Weighted clusters for the spin-1/2 XXZ model in a field on the stacked J₁–J₂ square lattice, J = (1, 1, 1), Δ = 2, h = 2

Spins 1/2 sit on the infinite stacked J₁–J₂ square lattice (identical layers directly above each other). Its 3D cell has one site (A), and A(1,0,0) is A shifted by (1,0,0) cells. Each cell's five bonds form three symmetry classes:
class 1, J₁ = 1: A–A(1,0,0), A–A(0,1,0) (in a layer, making sheets)
class 2, J₂ = 1: A–A(1,1,0), A–A(1,−1,0) (in a layer, making sheets)
class 3, J₃ = 1: A–A(0,0,1) (between layers, making chains)
H = Σ J (SˣᵢSˣⱼ + SʸᵢSʸⱼ + Δ SᶻᵢSᶻⱼ) − h Σ Sᶻᵢ counts each bond once, with Δ = 2, h = 2 and ħ = 1. Bound the ground-state energy per site, e.

Bounds are rounded outwards (lower ones down, upper ones up). Gaps and percentages come from the printed numbers.

Let t₁, t₂, t₃ be the means of ⟨SˣSˣ + SʸSʸ⟩ over each class, z₁, z₂, z₃ those of ⟨SᶻSᶻ⟩ over each class and m that of ⟨Sᶻ⟩ over the sites. Then e = 2t₁ + 2t₂ + t₃ + 4z₁ + 4z₂ + 2z₃ − 2m. Let each bond take the field 0.2 |J| from each end. One bond splits by its total Sᶻ, with levels −1, 0, 0.3, 0.7. Term by term, e ≥ −5 × 1 = −5.0000.

Any state bounds e from above. These repeat a unit along the given cell vectors, perhaps with commuting or disjoint gates on top, so that interval arithmetic can evaluate them on the infinite lattice.
optimized unit | repeated by | e ≤
two unentangled spins | (1,0,0) (0,1,1) (0,1,−1) | −1.5 + 10⁻⁶
two spins with 10 commuting gates exp(−iθSᶻSᶻ), one a bond, in local axes | (1,0,0) (0,1,1) (0,1,−1) | −1.5883
one 16-site cluster | (2,2,0) (2,−2,0) (0,0,2) | −1.5499
one 16-site cluster joined by four 4-site gates | (2,2,0) (2,−2,0) (0,0,2) | −1.5747

For Anderson's cluster bound, spread one cell's total couplings, 2 for t₁, 2 for t₂, 1 for t₃, 4 for z₁, 4 for z₂, 2 for z₃ and −2 for m, over the matching terms in a cluster, to make an operator W. Averaged over its symmetry copies, ⟨W⟩ = e in the ground state, so e ≥ λ for its lowest eigenvalue λ. The weights can be tuned, and other terms added with weights that cancel over equivalent places, since neither changes that average. These are five of 38 clusters tried with tuned weights, each the best trade-off of bound and simplicity in its size range, except IV, picked as a weaker contrast:
I, a class-3 bond with five of its 18 neighbours: A, A(0,0,1), A(−1,0,0), A(0,1,0), A(0,−1,0), A(−1,1,0), A(−1,−1,0)
II, a triangle with six of its 18 neighbours: A, A(1,0,0), A(0,−1,0), A(1,−1,0), A(−1,1,0), A(−1,0,0), A(0,1,0), A(0,0,1), A(0,0,−1)
III, A with its ten neighbours: A, A(0,0,1), A(0,0,−1), A(1,0,0), A(−1,0,0), A(0,1,0), A(0,−1,0), A(1,1,0), A(1,−1,0), A(−1,1,0), A(−1,−1,0)
IV, a class-3 bond with ten of its 18 neighbours: A, A(0,0,1), A(0,0,−1), A(0,0,2), A(1,0,0), A(−1,0,0), A(0,1,0), A(0,−1,0), A(1,0,1), A(−1,0,1), A(0,1,1), A(0,−1,1)
V, a class-1 bond with twelve of its 14 neighbours: A, A(1,0,0), A(−1,0,0), A(0,1,0), A(0,−1,0), A(2,0,0), A(1,1,0), A(1,−1,0), A(−1,1,0), A(−1,−1,0), A(2,1,0), A(2,−1,0), A(0,0,1), A(0,0,−1)

The table has certified lower bounds on e, with the number of free weights in brackets. The gap is from a row's best bound to the best trial state's energy, relative to that energy's magnitude, 1.5883.
cluster | sites | bonds by class | equal weights | tuned weights | added pair terms | added three-site terms | gap | seconds
I | 7 | 7+4+1 | −2.4571 | −1.8729 (12) | −1.8719 (16) | −1.8672 (52) | 18% | 0.7
II | 9 | 8+6+2 | −2.2282 | −1.7941 (9) | none free | −1.7911 (27) | 13% | 4
III | 11 | 12+8+2 | −2.2629 | −1.6837 (7) | −1.6798 (9) | −1.6681 (30) | 5.0% | 7
IV | 12 | 8+8+7 | −1.9048 | −1.8239 (6) | −1.8190 (8) | −1.8133 (28) | 14% | 7
V | 14 | 17+12+2 | −2.1391 | −1.6724 (36) | −1.6410 (74)* | not run | 3.3% | 70
A * marks a search that stopped early. On V, tuned weights close 85% of the gap from −2.1391 and added pair terms 5.7%. The 11 sites of III beat the 12 of IV by 0.1452.

Number the sites of III from 1 to 11. Each row's terms share its weight evenly.
for | terms | equal weight | mean in a ground state of that W | tuned weight
t₁ | 1–4, 1–5, 1–6, 1–7 | 2/3 | −0.001 | 1.413
t₁ | 4–8, 4–9, 5–10, 5–11, 6–8, 6–10, 7–9, 7–11 | 4/3 | −0.021 | 0.587
t₂ | 1–8, 1–9, 1–10, 1–11 | 1 | −0.062 | 1.87
t₂ | 4–6, 4–7, 5–6, 5–7 | 1 | −0.276 | 0.13
t₃ | 1–2, 1–3 | 1 | −0.146 | 1
z₁ | 1–4, 1–5, 1–6, 1–7 | 4/3 | −0.002 | 2.087
z₁ | 4–8, 4–9, 5–10, 5–11, 6–8, 6–10, 7–9, 7–11 | 8/3 | 0.0002 | 1.913
z₂ | 1–8, 1–9, 1–10, 1–11 | 2 | −0.219 | 3.695
z₂ | 4–6, 4–7, 5–6, 5–7 | 2 | −0.197 | 0.305
z₃ | 1–2, 1–3 | 2 | −0.230 | 2
m | 1 | −2/11 | −0.438 | −0.905
m | 2, 3 | −4/11 | 0.477 | −0.53
m | 4, 5, 6, 7 | −8/11 | 0.004 | −0.28
m | 8, 9, 10, 11 | −8/11 | 0.492 | −0.285
Equal weights let m be −0.438 on site 1 but 0.492 on the equivalent site 8. Tuning gives these two terms the weights −0.91 and −0.071, and both means become 0.017 in a mixture of the tuned W's lowest states. For total Sᶻ = 1/2, 3/2, 5/2, 7/2, 9/2, W's lowest levels are −1.5521, −1.5880, −1.6838, −1.6836, −1.6582, and no other sector goes below the least of them. With these rounded weights, interval Cholesky factorization proves W ≥ −1.6838, so e ≥ −1.6838. The table's −1.6837 comes from a separate certificate, with the weights tuned to seven decimals.

That optimum still tells apart operators that the lattice makes equivalent. Added terms equalize the set below, the best of up to four tried, using one of the two further free weights.
added terms | mean beforehand | weight
Sᶻ₄Sᶻ₅, Sᶻ₆Sᶻ₇ | 0.211 | −0.752
Sᶻ₈Sᶻ₉, Sᶻ₈Sᶻ₁₀, Sᶻ₉Sᶻ₁₁, Sᶻ₁₀Sᶻ₁₁ | 0.235 | 0.752
The 14 earlier weights are now 1.51, 0.49, 1.729, 0.271, 1, 2.073, 1.927, 3.842, 0.158, 2, −0.945, −0.553, −0.203, −0.299. With this rounding, W ≥ −1.6808, so e ≥ −1.6808, a gain of 0.003. The table's −1.6798 comes from a separate certificate, with all nine free weights tuned to seven decimals.

The best lower bound is the table's entry for V with added pair terms, whose certificate isn't printed. So −1.6410 ≤ e ≤ −1.5883, which is 0.0883 to 0.1410 below the unentangled state's −1.5. Diagonalizing 16 sites with periods (2,−1,−1) (1,2,1) (0,2,−2) gives an uncertified −0.9924, which the upper bound rules out for the infinite lattice.
uncertified mean | optimum of cluster V | best trial state | difference × coefficient in e
t₁ | −0.0247 | −0.0158 | 0.0178
t₂ | −0.0788 | −0.0430 | 0.0716
t₃ | −0.0813 | −0.0468 | 0.0345
z₁ | −0.0038 | −0.0007 | 0.0124
z₂ | −0.2147 | −0.2367 | −0.0880
z₃ | −0.2257 | −0.2371 | −0.0228
m | 0.0133 | 0.0000 | 0.0266
The last column adds up to 0.0521, which differs from cluster V's gap of 0.0527 as its optimum's means are only approximate.

Retuning cluster III, without added terms, at other values of h gives these bounds, beside some of its uncertified means:
h | e ≥ | m
0.5 | −1.6678 | 0.005
1 | −1.6711 | 0.01
1.5 | −1.6763 | 0.01
2.5 | −1.6934 | 0.02
3 | −1.7061 | 0.03
4 | −1.7447 | 0.05
Used as a trial state at another h, the original ground state has energy e + (−m)(h − 2), which can't be below that row's bound. Since e ≤ −1.5883, h = 4 gives m ≤ (−1.7447 + 1.5883)/(−2) ≤ 0.079 and h = 0.5 gives m ≥ (−1.6678 + 1.5883)/1.5 ≥ −0.053.